Proving Temple's hypothesis for ¹Σ⁺, ³Σ⁺ and ³Π in LiH₃⁴⁺ (line with spacings R, 2R and R, R = 1.5 bohr)

Two electrons move in the continuum around fixed nuclei: H(1), Li, H(2) and H(3) lie on a line in that order, with spacings R, 2R and R, where R = 1.5. In atomic units Ĥ = h₁ + h₂ + 1/r₁₂, with h = −∇²/2 − 1/r_H(1) − 3/r_Li − 1/r_H(2) − 1/r_H(3). Energies omit the nuclear repulsion, 1/1.5 + 3/1.5 + 3/3 + 1/4.5 + 3/4.5 + 1/6 ≈ 4.722. The point group is C∞v, of whose rotations about the z axis only multiples of 45° are used to sort the states. In each of the sectors ¹Σ⁺ (totally symmetric), ³Σ⁺ and ³Π (transforming like x), the levels are E₀ ≤ E₁ ≤ …, with each multiplet counted once. How much repulsion must a bound on E₁ keep for Temple's inequality to bound E₀?

Bounds are rounded outwards (lower ones and ρ down, upper ones up). Gaps and widths come from the printed numbers, and the gaps are rounded up.

For a normalized ψ of K symmetrized correlated Gaussians, λ = ⟨Ĥ⟩ is an upper bound and r = (Ĥ − λ)ψ is the residual. If λ < ρ ≤ E₁, then (Ĥ − E₀)(Ĥ − ρ) ≥ 0, which gives Temple's E₀ ≥ λ − ‖r‖²/(ρ − λ). Even with half its kinetic energy, h is certified to stay above −11.9. So with T the electrons' kinetic energy and any s > 0, Ĥ + c ≥ (T + s)/2 for c = 23.8 + s/2. Dividing the product by Ĥ + c discounts the residual's short wavelengths, and gives the weighted bound E₀ ≥ λ − μ(ρ + c)/(ρ − λ) for a certified μ ≥ 2⟨r|(T + s)⁻¹|r⟩. Both norms are rounded up far enough to cover the rounding of λ.

The states of h below −1.08 are counted by the eigenvalues above 1 of its Birman–Schwinger kernel. Expanding that in 1540 Sturmians, with a bound on the rest, shows that eigenvalue number 19 is at most 0.945, so there are only 18: 8×σ + 4×π + δ. Gaussian orbitals |i⟩ approximate those, and 7×σ + δ + 3×π more, marked °, allow for correlation. Bounds on their residuals prove h ≥ Σ eᵢ|i⟩⟨i| − 1.08(1 − P), where P projects on all 33. These are the main ones used below, with their radius about the centre of charge, their mean inverse distance from each kind of centre (which shows where they sit) and their e:

orbital | √⟨r²⟩ | ⟨1/r_H(1)⟩ | ⟨1/r_Li⟩ | ⟨1/r_H(2)⟩ | ⟨1/r_H(3)⟩ | e
1σ | 1.17 | 0.68 | 3.00 | 0.33 | 0.22 | −5.727
2σ | 2.33 | 1.25 | 0.83 | 0.29 | 0.20 | −2.628
3σ | 2.25 | 0.33 | 0.50 | 0.94 | 0.56 | −2.396
1π | 1.92 | 0.55 | 0.83 | 0.31 | 0.22 | −2.181
4σ | 2.4 | 0.33 | 0.63 | 0.64 | 0.61 | −2.059
5σ | 3.0 | 0.40 | 0.42 | 0.53 | 0.61 | −1.566
2π | 2.7 | 0.34 | 0.40 | 0.46 | 0.33 | −1.501
6σ | 3.3 | 0.50 | 0.51 | 0.39 | 0.40 | −1.368
3π | 3.5 | 0.40 | 0.44 | 0.28 | 0.23 | −1.253
7σ | 4.0 | 0.44 | 0.45 | 0.25 | 0.22 | −1.230
4π | 3.6 | 0.29 | 0.35 | 0.35 | 0.33 | −1.130
5π° | 2.7 | 0.41 | 0.69 | 0.34 | 0.23 | −0.584
6π° | 2.8 | 0.65 | 0.79 | 0.27 | 0.21 | −0.504
12σ° | 3.1 | 0.60 | 1.16 | 0.36 | 0.40 | −0.401
7π° | 2.0 | 0.75 | 1.46 | 0.33 | 0.23 | −0.122

Without repulsion a configuration has its bare energy, the sum of its e. A state with an electron outside P is only known to lie above −5.727 − 1.08 = −6.807, a ceiling on every bound from these orbitals. Bazley's projection restores part of the repulsion: by Cauchy–Schwarz, 1/r₁₂ is at least the operator that is (Q r₁₂ Q)⁻¹ on a set Q of configurations and 0 elsewhere, so that replacement lowers every level. A bound is set either by an eigenvalue of the matrix inside Q or by something left outside. Q starts from the lowest two configurations. Each later step adds the lowest one outside if that holds the bound down, and otherwise the one that gains most at that step. The first few give a certificate: with their bare energies D on a diagonal and a rounded matrix M ≥ Q r₁₂ Q, completing squares in D + M⁻¹ − x leaves as many negative ones as there are eigenvalues below x. That is done with the exact M⁻¹ and shown rounded, without terms under 0.0005, and rounding M and x can leave it a little below the table's row for the same configurations. The conclusions use each table's last row, and not these short certificates. Each table also shows how far below λ the two bounds on E₀ fall with that ρ, rounded up.

¹Σ⁺ has 15·16/2 (σ⊗σ) + 7·8/2 (π⊗π) + 2·3/2 (δ⊗δ) = 151 configurations. With K = 128 (16 s), λ = −9.7358150, ‖r‖² = 0.398, s = 5, c = 26.3 and μ = 3.23×10⁻⁶.

added to Q | its bare energy | ρ set by | ρ | ρ − λ | Temple gap | weighted gap
nothing |  | 1σ 2σ | −8.355 | 1.3808150 | 0.289 | 0.0000420
(1σ)² | −5.727 − 5.727 = −11.454 | 1σ 2σ | −8.355 | 1.3808150 | 0.289 | 0.0000420
1σ 2σ | −5.727 − 2.628 = −8.355 | 1σ 3σ | −8.123 | 1.6128150 | 0.247 | 0.0000365
1σ 3σ | −5.727 − 2.396 = −8.123 | 1σ 4σ | −7.786 | 1.9498150 | 0.205 | 0.0000307
1σ 4σ | −5.727 − 2.059 = −7.786 | Q's matrix | −7.783 | 1.9528150 | 0.204 | 0.0000307
1σ 5σ | −5.727 − 1.566 = −7.293 | Q's matrix | −7.781 | 1.9548150 | 0.204 | 0.0000306
1σ 6σ | −5.727 − 1.368 = −7.095 | Q's matrix | −7.779 | 1.9568150 | 0.204 | 0.0000306
all 151 |  | Q's matrix | −7.770 | 1.9658150 | 0.203 | 0.0000305

Dropping the repulsion already gives ρ > λ. For the first three, with x = −7.783:

rows of M | rows of M⁻¹, to four decimals | diagonal of D + M⁻¹ − x
0.731  −0.109  −0.132 | 1.3969  0.1059  0.0724 | −2.2741
−0.109  1.552  −0.168 | 0.1059  0.6566  0.0445 | 0.0846
−0.132  −0.168  2.793 | 0.0724  0.0445  0.3641 | 0.0241

The quadratic form is about −2.274(v₁ − 0.047v₂ − 0.032v₃)² + 0.0895(v₂ + 0.535v₃)² + 0.0008v₃². Outside Q nothing is below 1σ 4σ at −7.786, so E₁ ≥ −7.786.

³Σ⁺ has 15·14/2 (σ⊗σ) + 7·6/2 (π⊗π) + 2·1/2 (δ⊗δ) = 127 configurations. With K = 256 (53 s), λ = −7.77361, ‖r‖² = 0.343, s = 5, c = 26.3 and μ = 9.53×10⁻⁶.

added to Q | its bare energy | ρ set by | ρ | ρ − λ | Temple gap | weighted gap
nothing |  | 1σ 3σ | −8.123 | −0.34939 | no bound | no bound
1σ 2σ | −5.727 − 2.628 = −8.355 | 1σ 4σ | −7.786 | −0.01239 | no bound | no bound
1σ 3σ | −5.727 − 2.396 = −8.123 | 1σ 4σ | −7.786 | −0.01239 | no bound | no bound
1σ 4σ | −5.727 − 2.059 = −7.786 | Q's matrix | −7.719 | 0.05461 | 6.29 | 0.00325
1σ 7σ | −5.727 − 1.230 = −6.957 | Q's matrix | −7.713 | 0.06061 | 5.66 | 0.00293
1σ 6σ | −5.727 − 1.368 = −7.095 | Q's matrix | −7.706 | 0.06761 | 5.08 | 0.00263
1σ 12σ° | −5.727 − 0.401 = −6.128 | Q's matrix | −7.699 | 0.07461 | 4.60 | 0.00238
all 127 |  | Q's matrix | −7.667 | 0.10661 | 3.22 | 0.00167

In this order it takes three configurations to lift ρ above λ. For the first three, with x = −7.72:

rows of M | rows of M⁻¹, to four decimals | diagonal of D + M⁻¹ − x
1.654  −0.168  0.200 | 0.6117  0.0256  −0.0370 | −0.0233
−0.168  2.806  −0.839 | 0.0256  0.3936  0.1193 | −0.0094
0.200  −0.839  2.725 | −0.0370  0.1193  0.4064 | 0.3404

The quadratic form is about 0.340(v₃ − 0.109v₁ + 0.350v₂)² − 0.0512(v₂ − 0.752v₁)² + 0.0016v₁². Outside Q nothing is below 1σ 5σ at −7.293, so E₁ ≥ −7.72, against the table's −7.719.

³Π has 15·7 (σ⊗π) + 7·2 (π⊗δ) = 119 configurations. With K = 256 (88 s), λ = −7.233100, ‖r‖² = 0.509, s = 5, c = 26.3 and μ = 1.71×10⁻⁵. This ψ also reaches ³Φ, which Bazley's bound puts above −6.807.

added to Q | its bare energy | ρ set by | ρ | ρ − λ | Temple gap | weighted gap
nothing |  | 1σ 2π | −7.228 | 0.005100 | 99.9 | 0.063948
1σ 1π | −5.727 − 2.181 = −7.908 | 1σ 2π | −7.228 | 0.005100 | 99.9 | 0.063948
1σ 2π | −5.727 − 1.501 = −7.228 | 1σ 3π | −6.980 | 0.253100 | 2.02 | 0.001306
1σ 3π | −5.727 − 1.253 = −6.980 | Q's matrix | −6.888 | 0.345100 | 1.48 | 0.000962
1σ 6π° | −5.727 − 0.504 = −6.231 | Q's matrix | −6.883 | 0.350100 | 1.46 | 0.000949
1σ 5π° | −5.727 − 0.584 = −6.311 | Q's matrix | −6.881 | 0.352100 | 1.45 | 0.000944
1σ 7π° | −5.727 − 0.122 = −5.849 | Q's matrix | −6.878 | 0.355100 | 1.44 | 0.000936
all 119 |  | Q's matrix | −6.873 | 0.360100 | 1.42 | 0.000923

Dropping the repulsion already gives ρ > λ. For the first three, with x = −6.889:

rows of M | rows of M⁻¹, to four decimals | diagonal of D + M⁻¹ − x
1.634  −0.188  0.384 | 0.6324  0.0279  −0.0733 | −0.3866
−0.188  2.975  −0.491 | 0.0279  0.3463  0.0510 | 0.0073
0.384  −0.491  3.127 | −0.0733  0.0510  0.3368 | 0.2458

The quadratic form is about −0.387(v₁ − 0.072v₂ + 0.190v₃)² + 0.260(v₃ + 0.176v₂)² + 0.0013v₂². Outside Q nothing is below 1σ 4π at −6.857, so E₁ ≥ −6.889, against the table's −6.888.

Below, E₀ is enclosed by λ and the smallest gap. Separate Ritz calculations bound E₁ from above. The width of E₀'s enclosure is given relative to the ionization energy (the ion's ground energy, from a separate trial function, less this level's upper bound: −5.726 + 9.735 = 4.009 for ¹Σ⁺, −5.726 + 7.773 = 2.047 for ³Σ⁺, −5.726 + 7.233 = 1.507 for ³Π).

sector | leading configurations of E₀ → E₁ (uncertified) | E₀ | width | E₁ | E₁ − E₀
¹Σ⁺ | (1σ)² (96%) → 1σ 3σ (74%) | [−9.7358455, −9.7358150] | 0.00076% | [−7.77, −7.765] | [1.965, 1.971]
³Σ⁺ | 1σ 3σ (71%) → 1σ 2σ (78%) | [−7.77528, −7.77361] | 0.082% | [−7.667, −7.655] | [0.106, 0.121]
³Π | 1σ 1π (93%) → 1σ 2π (89%) | [−7.234023, −7.233100] | 0.061% | [−6.873, −6.856] | [0.360, 0.379]

The second Ritz value of ψ's Gaussians, −7.633 in ¹Σ⁺, is above E₁ and would be a false ρ. The lowest triplet is ³Σ⁺, as the same methods give ³Π ≥ −7.234023 and at least −6.807 in every other sector.